Exactly solvable pieces for the spin-3/2 Heisenberg model on a modulated body-centred cubic lattice, J = (1, 1/2)

Spins 3/2 sit on an infinite body-centred cubic lattice with a periodic pattern of couplings. Its 3D cell has four sites (A1 to A4), and A2(−1,0,1) is A2 shifted by (−1,0,1) cells. Each cell's 16 bonds form two symmetry classes:
class 1, J₁ = 1: A1–A2, A1–A2(−1,0,1), A1–A4, A1–A4(−1,−1,0), A2–A3, A2–A3(1,−1,0), A3–A4, A3–A4(−1,0,−1) (making separate nets)
class 2, J₂ = 1/2: A1–A2(−1,0,0), A1–A2(0,0,1), A1–A4(−1,0,0), A1–A4(0,−1,0), A2–A3(1,0,0), A2–A3(0,−1,0), A3–A4(−1,0,0), A3–A4(0,0,−1) (making separate nets)
H = Σ J Sᵢ·Sⱼ counts each bond once, with ħ = 1. Bound the ground-state energy per site, e.

Decimal bounds are rounded outwards (lower ones down, upper ones up). Gaps and percentages come from the printed numbers.

Let cₖ be the mean of ⟨S·S⟩ over class k. The classes have 2 and 2 bonds per site, so e = 2c₁ + c₂. An operator inequality on a small piece, averaged over its symmetry copies, constrains c₁ and c₂ in any state. Minimizing e under such constraints gives a lower bound. A piece's sites are numbered as listed, and a sum of spins shares its letter with its quantum number.

Single bonds allow −15/4 ≤ c₁, c₂ ≤ 9/4, so e ≥ −45/4, with the optimum c = (−15/4, −15/4).

Stars.
(a) On the four-arm star {A1, A2, A4, A2(−1,0,1), A4(−1,−1,0)}, K = S₂+S₃+S₄+S₅ and T = S₁+K give S₁·K = (1/2)T(T+1) − (1/2)K(K+1) − 15/8, with minimum −21/2 at (K, T) = (6, 9/2) (next −9 at (5, 7/2), then −15/2 at (4, 5/2)). Its four bonds of class 1 give 4c₁ ≥ −21/2, which the last optimum's −15 violates.
(b) On the eight-arm star {A1, A2, A4, A2(−1,0,0), A2(0,0,1), A4(−1,0,0), A4(0,−1,0), A2(−1,0,1), A4(−1,−1,0)}, K = S₂+…+S₉ and T = S₁+K give S₁·K = (1/2)T(T+1) − (1/2)K(K+1) − 15/8, with minimum −39/2 at (K, T) = (12, 21/2) (next −18 at (11, 19/2), then −33/2 at (10, 17/2)). Its bonds 1–2, 1–3, 1–8, 1–9 (class 1) and 1–4, 1–5, 1–6, 1–7 (class 2) give 4c₁ + 4c₂ ≥ −39/2, which the last optimum's −30 violates.
By (a) and (b), e = (1/4)(4c₁) + (1/4)(4c₁ + 4c₂) ≥ −21/8 − 39/8 = −15/2, now at c = (−21/8, −9/4).

Complete multipartite pieces.
(c) On the complete bipartite graph of 2 + 3 sites {A1, A3, A2, A4, A2(−1,0,0)}, K = S₁+S₂, L = S₃+S₄+S₅ and T = K+L give K·L = (1/2)T(T+1) − (1/2)L(L+1) − (1/2)K(K+1), with minimum −33/2 at (K, L, T) = (3, 9/2, 3/2) (next −14 at (3, 9/2, 5/2)). Its bonds 1–3, 1–4, 2–3, 2–4 (class 1) and 1–5, 2–5 (class 2) give 4c₁ + 2c₂ ≥ −33/2, which the last optimum's −15 satisfies.
They gain nothing, as c = (−21/8, −9/4) still satisfies all 5 inequalities kept for these pieces. The others aren't listed here.

Trial states give upper bounds.
Put A2 and A4 down and A1 and A3 up in every cell. Then 8 of 8 and 8 of 8 bonds are antiparallel, so c = (−9/4, −9/4) and e ≤ −27/4 = −6.75.
On each antiparallel bond, with i up and j down, now apply exp(−2iθ SˣᵢSʸⱼ), and write s = sin θ, u = cos θ. These gates commute, and a partner of spin S shortens a site's mean spin by u^(2S). Summing 2S over a site's partners gives m = 24. With g = uᵐ⁻¹, a gated bond's ⟨S·S⟩ is multiplied by gᵢgⱼ + s(gᵢ + gⱼ):
  c₁ = −(9/4)u⁴⁶ − (9/2)su²³
  c₂ = −(9/4)u⁴⁶ − (9/2)su²³
At s = 0.04, c ≈ (−2.34536, −2.34536) and e ≤ −7.0360.

Each row keeps the pieces above it, except in the last column. Gaps run from the exact fractions above to the −7.0360 of the gated state, relative to its magnitude.
pieces added | inequalities kept for these pieces (the strongest for each left side) | e ≥ | gap | e ≥ from these and single bonds
single bonds | 4 | −11.2500 | 60% | −11.2500
stars | 7 | −7.5000 | 6.6% | −7.5000
complete multipartite pieces | 5 | −7.5000 | 6.6% | −8.2500
The last column also rests on:
  for complete multipartite pieces, e = (1/2)(4c₁ + 2c₂) ≥ −33/4
Of the inequalities kept in all rows together, nine aren't printed above, as no bound in the table needs them.

So −7.5000 ≤ e ≤ −7.0360. The gated state leaves slack 1.1186 in (a) and 0.7371 in (b). Multiplied by 1/4 and 1/4, that is 60% and 40% of the gap of 0.4640. With e ≤ −7.0360, the inequalities above force −2.625 ≤ c₁ ≤ −2.161; −2.714 ≤ c₂ ≤ −1.786.

Varying J₂ alone also uses:
  4c₂ ≥ −21/2, from equal weights on the four-arm star {A1, A2(−1,0,0), A2(0,0,1), A4(−1,0,0), A4(0,−1,0)}
The bound is then a broken line:
J₂ | optimal c | e ≥
0 to 1 | (−21/8, −9/4) | −21/4 − (9/2)J₂
1 to 2 | (−9/4, −21/8) | −9/2 − (21/4)J₂